Certified correlations of the spin-½ Heisenberg chain of linked isosceles triangles

Each cell n ∈ ℤ has spins aₙ, bₙ and cₙ of length ½ (ħ = 1), and

H = Σₙ [aₙ·bₙ + bₙ·cₙ − 0.5 aₙ·cₙ + 1.5 cₙ·aₙ₊₁].

Bound the mean of O = cₙ·aₙ₊₁, averaged over n, in every ground state, and then other correlations.

Bounds, including those on probabilities, are rounded outwards (lower ones down, upper ones up). Widths and probabilities come from the printed bounds.

The spectrum of O runs from −0.75 to 0.25. A matrix-product state of bond dimension χ = 48 has energy at most U = −1.6515 per cell. A ground state of H is a trial state for H + tΣₙO, so if that operator's energy is at least L(t), then t⟨O⟩ ≥ L(t) − U.

For t = 2, that operator is the sum of the translates of

K = a₂·b₂ + b₁·c₁ − 0.5 a₁·c₁ + 3.5 c₁·a₂.

The sectors of K begin at −2.9232 for total spin ½, −2.709 for 3/2 and 1.25 for 5/2. So ⟨O⟩ ≥ (−2.924 + 1.6515)/2 ≥ −0.637.

For t = −1, take

K = 0.7 a₁·b₁ + 0.3 a₂·b₂ + b₁·c₁ − 0.5 a₁·c₁ + 0.5 c₁·a₂.

The sectors of K begin at −1.305 for total spin ½, −0.873 for 3/2 and 0.5 for 5/2. So ⟨O⟩ ≤ (−1.305 + 1.6515)/(−1) ≤ −0.346.

Averaged over translations, any state's density matrix on the consecutive sites a₁, b₁, c₁, a₂, b₂, c₂, a₃, b₃, c₃, a₄, b₄ (written a₁…b₄) has equal marginals on its first and last eight spins. Minimizing the energy over all such matrices, at round values of t picked with hindsight from the optimization below, gives:

t | L(t) | ⟨O⟩
−1 | −1.263 | ≤ −0.388
−0.5 | −1.448 | ≤ −0.407
−0.2 | −1.5785 | ≤ −0.365
0.2 | −1.7744 | ≥ −0.615
0.5 | −1.936 | ≥ −0.569
1 | −2.227 | ≥ −0.576

With t optimized for each side, and shown rounded, the interval closes as follows. Each row rests on separate certificates, which are not printed. At infinite t, H drops out, which leaves a bound on O alone, such as an end of its spectrum. Widths are fractions of the operator's spectral range.

best cluster tried of each length, by L(0) | L(0) | best t (lower, upper) | ⟨O⟩ | width | time
a₁…a₂ | −2.050 | ∞, −1.5 | −0.75 to −0.350 | 40% | 0.04 s
a₁…b₂ | −1.746 | 1.52, −1.316 | −0.633 to −0.352 | 28% | 0.05 s
a₁…c₂ | −1.746 | 1.52, −1.316 | −0.633 to −0.352 | 28% | 0.07 s
b₁…b₃ | −1.700 | 0.91, −0.877 | −0.587 to −0.365 | 22% | 0.1 s
a₁…b₃ | −1.699 | 0.88, −0.822 | −0.585 to −0.378 | 21% | 0.2 s
b₁…a₄ | −1.683 | 0.72, −0.66 | −0.576 to −0.392 | 18% | 0.3 s
a₁…a₄ | −1.682 | 0.704, −0.65 | −0.574 to −0.398 | 18% | 0.8 s
a₁…b₄ | −1.674 | 0.599, −0.525 | −0.567 to −0.408 | 16% | 2 s

Without any U, a₁…b₄ allows −0.75 to 0.25; with U = −0.99999 (χ = 1), −0.75 to 0.084; with U = −1.591 (χ = 2), −0.632 to −0.328; with U = −1.6435 (χ = 4), −0.579 to −0.394.

The same method bounds other means. The last two columns, from the density matrix that gives L(0) and from the trial state, are uncertified.

operator | spectral range | proved on a₁…b₄ | width | at L(0) | trial state
aₙ·bₙ | 1 | −0.501 to −0.342 | 16% | −0.425 | −0.415
aₙ·cₙ | 1 | 0.124 to 0.219 | 9.5% | 0.179 | 0.172
cₙ·aₙ₊₁ | 1 | −0.567 to −0.408 | 16% | −0.490 | −0.490
bₙ·aₙ₊₁ | 1 | 0.156 to 0.237 | 8.1% | 0.205 | 0.200
aₙ·aₙ₊₁ | 1 | −0.244 to −0.088 | 16% | −0.167 | −0.154
bₙ·bₙ₊₁ | 1 | −0.309 to −0.124 | 19% | −0.219 | −0.199
aₙ·bₙ₊₁ | 1 | 0.077 to 0.186 | 11% | 0.137 | 0.119
cₙ·aₙ₊₂ | 1 | 0.071 to 0.178 | 11% | 0.129 | 0.113
aₙ·cₙ₊₁ | 1 | −0.210 to −0.031 | 18% | −0.120 | −0.091

These averages over n have consequences. The spins aₙ and bₙ are entangled for at least some n, as −0.342 < −0.25, the limit for separable states, and form a singlet with mean probability 59.2 to 75.1%. The spins cₙ and aₙ₊₁ are entangled for at least some n, as −0.408 < −0.25, and form a singlet with mean probability 65.8 to 81.7%.